Frustrating spins 5/2 on a 5-site fragment of the face-centred cubic lattice

All 5 sites have spin s = 5/2. H = Σ J Sᵢ·Sⱼ over 5 bonds:
J = 4 on 1–3, 4–5
J = 3 on 1–4, 2–4
J = x on 3–4
As x rises from 0, bound the first point x* at which the ground state's total spin changes.

Bounds are rounded outwards (lower ones down, upper ones up), and the intercepts and slopes of the states' lines are rounded up. Percentages come from the printed bounds.

Write H = A + xB. For x ≤ 0, Lieb–Mattis applies to the sublattices {1,2,5} and {3,4}, of spins 3×5/2 = 15/2 and 2×5/2 = 5, so S = 5/2. Let E be the lowest energy with S = 5/2, and F that of the other 12 sectors. Certified diagonalization (<0.1 s) gives, at x = 0:
S | multiplets | energy ≥ | slope ⟨B⟩ ≤
1/2 | 45 | −85.001 | 5.899
3/2 | 84 | −93.422 | 5.862
5/2 | 111 | −101.881 | 5.833
7/2 | 120 | −97.743 | 4.670
9/2 | 115 | −91.444 | 3.474
11/2 | 100 | −82.220 | 2.484
The 7 sectors left out have energy ≥ −69.469.

Split B into solvable pieces:
  S₃·S₄ ≥ −(5/2)×(5/2 + 1) = −8.75
So B ≥ −8.75. By Weyl, F ≥ −97.743 − 8.75x while E's state at x = 0 gives E ≤ −101.88 + 5.833x, so x* ≥ 4.137/14.583 ≥ 0.283.

E and F are concave, so they lie above their chords and below their states' lines ⟨A⟩ + x⟨B⟩. The spin holds while one of E's lines is under F's chords, and has changed once one of F's lines is under E's chords. A coarse scan first finds the spin changed at x = 3, so start there.
x = 3: E ≥ −87.61 with line −87.609 + 0.001x, and F ≥ −90.913 (S = 7/2) with line −86.649 − 1.421x.
  −101.88 + 5.833x minus F's chord is −4.137 at 0 and 6.532 at 3, so x* ≥ 3×4.137/10.669 ≥ 1.16.
  −86.649 − 1.421x minus E's chord is 15.232 at 0 and −3.302 at 3, so x* ≤ 3×15.232/18.534 ≤ 2.47.
x = 2: E ≥ −90.871 with line −100.581 + 4.856x, and F ≥ −91.008 (S = 7/2) with line −94.002 + 1.498x.
  −100.581 + 4.856x minus F's chord is −2.838 at 0 and 0.139 at 2, so x* ≥ 2×2.838/2.977 ≥ 1.906.
  −94.002 + 1.498x minus E's chord is 7.879 at 0 and −0.135 at 2, so x* ≤ 2×7.879/8.014 ≤ 1.967.
x = 1.95: E ≥ −91.115 with line −100.709 + 4.921x, and F ≥ −91.086 (S = 7/2) with line −94.247 + 1.622x.
  [0, 1.95] is safe: at worst, at 1.95, −91.113 < −91.086.
  −100.709 + 4.921x minus F's chord is −0.02705 at 1.95 and 0.141 at 2, so x* ≥ 1.95 + 0.05×0.02705/0.16805 ≥ 1.9580.
  −94.247 + 1.622x minus E's chord is 0.0309 at 1.95 and −0.132 at 2, so x* ≤ 1.95 + 0.05×0.0309/0.1629 ≤ 1.9595.

So 1.9580 ≤ x* ≤ 1.9595. The width is 0.077% of the lower end, and Weyl's bound reached 14% of that end. To first order in x, S = 7/2 would cross at (−97.743 + 101.881)/(5.833 − 4.67) ≈ 3.56. Classical spins start to cant near 1.71. Further diagonalization finds a ground state with S = 7/2 at x = 1.97 and 3; S = 9/2 at x = 4.5; S = 7/2 at x = 6; S = 5/2 at x = 9, 15 and 30.